Lowest level of a quantum-well structure with 500 meV barriers

In this cross-section the outer rectangles reach to infinity. The inner columns are 8, 6 and 4 nm wide, and the inner rows, from the top, 5, 3 and 6 nm high.

  1   [2]   3    4    5
  6   [7]   8   [9]  10
 11  [12] [13] [14]  15
[16] [17] [18] [19]  20
 21   22  [23]  24   25

Brackets mark the well material, with V = 0 and effective mass m = 0.04. Elsewhere V = 500 meV and m = 0.08. Bound the lowest level E of −∇·c∇ + V in the plane, where c = (38.1/m) meV·nm², and its binding energy below the continuum of the quantum wells. Then bound the probabilities of some well-occupied rectangles.

Bounds, including those on the binding energy and probabilities, are rounded outwards (lower ones down, upper ones up). Gaps, binding energies and the probabilities' ranges come from the printed bounds.

In meV and nm, c = 952.5 in the well and 476.3 outside. Motion along any one column or row costs at least that line's one-dimensional lowest level ε.

line | well widths | ε ≥
column 1, 6, 11, 16, 21 | 6 nm | 97.8
column 2, 7, 12, 17, 22 | unbounded | 0
column 3, 8, 13, 18, 23 | unbounded | 0
column 4, 9, 14, 19, 24 | 14 nm | 29.4
column 5, 10, 15, 20, 25 | no well | 500
row 1, 2, 3, 4, 5 | 8 nm | 67.1
row 6, 7, 8, 9, 10 | 8 nm and 4 nm | 67.1
row 11, 12, 13, 14, 15 | 18 nm | 19.6
row 16, 17, 18, 19, 20 | unbounded | 0
row 21, 22, 23, 24, 25 | 6 nm | 97.8

The outermost lines put the continuum's edge between 67.194 and 67.195. With ε as the potential along the other axis, and the smaller c throughout, the adiabatic bound is E ≥ 12.0 by columns and 28.2 by rows. Hard walls around an 18×9 nm rectangle give E ≤ 952.5×5π²/324 ≤ 145.1, too high to show binding.

Hersch's method gives each shared border its own number p, and adds p∫ψ² over that border to the energy on one side and −p∫ψ² on the other, which changes nothing in total. Each rectangle then separates into intervals with these Robin coefficients at their ends (c∂ψ/∂n + pψ = 0), and E is at least the lowest rectangle's level. The table gives each interval's two coefficients and its ground state, with rounded constants and coordinates measured within the rectangle, and adds up the exact levels, each rounded down.

rectangle | x ends: ground state | y ends: ground state | level ≥
1 | (open, −455): exp(0.955x) | (−65, open): exp(−0.136y) | 500 − 434.7 − 8.9 = 56.4
2 | (455, 460): sin(0.266(8−x) + 0.50) | (−120, open): exp(−0.126y) | 67.4 − 15.2 = 52.2
3 | (−460, −385): cosh(0.966(6−x) − 1.2) | (−5, open): exp(−0.0105y) | 500 − 444.5 − 0.1 = 55.4
4 | (385, 295): sin(0.484x + 0.54) | (−515, open): exp(−1.08y) | 500 + 111.7 − 557.0 = 54.7
5 | (−295, open): exp(−0.619x) | (−355, open): exp(−0.745y) | 500 − 182.8 − 264.7 = 52.5
6 | (open, −470): exp(0.987x) | (35, 65): cos(0.195y − 0.36) | 500 − 463.9 + 18.0 = 54.1
7 | (470, 290): sin(0.249x + 0.47) | (−95, 120): sinh(0.0837(5−y) + 0.80) | 58.9 − 6.7 = 52.2
8 | (−290, −245): cosh(0.617(6−x) − 1.2) | (−355, 5): cosh(0.746(5−y) + 0.014) | 500 − 181.4 − 265.3 = 53.3
9 | (245, 460): cos(0.377x − 0.60) | (−290, 515): sinh(0.295(5−y) + 0.61) | 135.2 − 83.1 = 52.1
10 | (−460, open): exp(−0.966x) | (−75, 355): sin(0.0100(5−y) + 0.013) | 500 − 444.4 + 0.04 = 55.64
11 | (open, −350): exp(0.735x) | (−280, −35): cosh(0.624(3−y) − 0.12) | 500 − 257.3 − 185.6 = 57.1
12 | (350, 75): sin(0.187x + 0.47) | (−25, 95): cos(0.143y + 0.18) | 33.3 + 19.3 = 52.6
13 | (−75, 110): sinh(0.0526(6−x) + 0.49) | (−65, 355): sin(0.240(3−y) + 0.57) | −2.7 + 55.0 = 52.3
14 | (−110, 455): sin(0.154(4−x) + 0.31) | (−95, 290): sin(0.177(3−y) + 0.53) | 22.5 + 29.8 = 52.3
15 | (−455, open): exp(−0.955x) | (−65, 75): sinh(0.119(3−y) + 0.99) | 500 − 434.7 − 6.8 = 58.5
16 | (open, −175): exp(0.184x) | (460, 280): sin(0.299y + 0.55) | −32.2 + 85.1 = 52.9
17 | (175, −10): sin(0.115x + 0.56) | (380, 25): sin(0.204y + 0.47) | 12.6 + 39.7 = 52.3
18 | (10, 145): cos(0.146x − 0.072) | (155, 65): cos(0.182y − 0.73) | 20.3 + 31.4 = 51.7
19 | (−145, 480): sin(0.0872(4−x) + 0.17) | (255, 95): cos(0.219y − 0.89) | 7.2 + 45.6 = 52.8
20 | (−480, open): exp(−1.01x) | (415, 65): sin(0.284y + 0.32) | 500 − 483.8 + 38.4 = 54.6
21 | (open, 0): 1 | (open, −460): exp(0.966y) | 500 − 444.4 = 55.6
22 | (0, −260): cosh(0.546x) | (open, −380): exp(0.798y) | 500 − 142.1 − 303.3 = 54.6
23 | (260, 380): cos(0.285x − 0.76) | (open, −155): exp(0.163y) | 77.6 − 25.3 = 52.3
24 | (−380, 200): cosh(0.799(4−x) + 0.58) | (open, −255): exp(0.535y) | 500 − 303.9 − 136.6 = 59.5
25 | (−200, open): exp(−0.420x) | (open, −415): exp(0.871y) | 500 − 84.0 − 361.7 = 54.3

Hence E ≥ 51.7, set by rectangle 18. Subdividing tightens this. Each row below uses the optimal p on its grid for the lower bound, and Rayleigh–Ritz with piecewise biquadratic functions for the upper one. Those end in exponential tails.

parts per inner side | per open side | numbers p | lower | upper | gap/binding | time
1 | 1 | 40 | 52.41 | 63.28 | 92% | 10 ms
2 | 2 | 180 | 54.31 | 55.92 | 14% | 30 ms
4 | 4 | 760 | 55.05 | 55.45 | 3.4% | 0.1 s
8 | 8 | 3120 | 55.303 | 55.403 | 0.85% | 0.7 s
16 | 17 | 13284 | 55.372 | 55.398 | 0.22% | 5.2 s

It binds by 11.796 to 11.823 meV (the table divides by the first), where the adiabatic bound allows 39.0 and the certificate 15.5.

Add a potential ±v where the ground state has probability P. As a trial state it gives E(±v) ≤ E ± vP, so with E ≤ 55.398, Hersch's lower bounds on E(+v) and E(−v) confine P.

place | v | E(+v) ≥ | E(−v) ≥ | proved range of P | best trial state
17 | 5 | 56.482 | 54.054 | 21.6% to 26.9% | 24.3%
18 | 5 | 56.325 | 54.203 | 18.5% to 23.9% | 21.2%
12 | 5 | 55.994 | 54.583 | 11.9% to 16.3% | 14.1%
7 | 5 | 55.840 | 54.716 | 8.8% to 13.7% | 11.2%
the barrier | 5 | 55.456 | 55.148 | 1.1% to 5.0% | 3.1%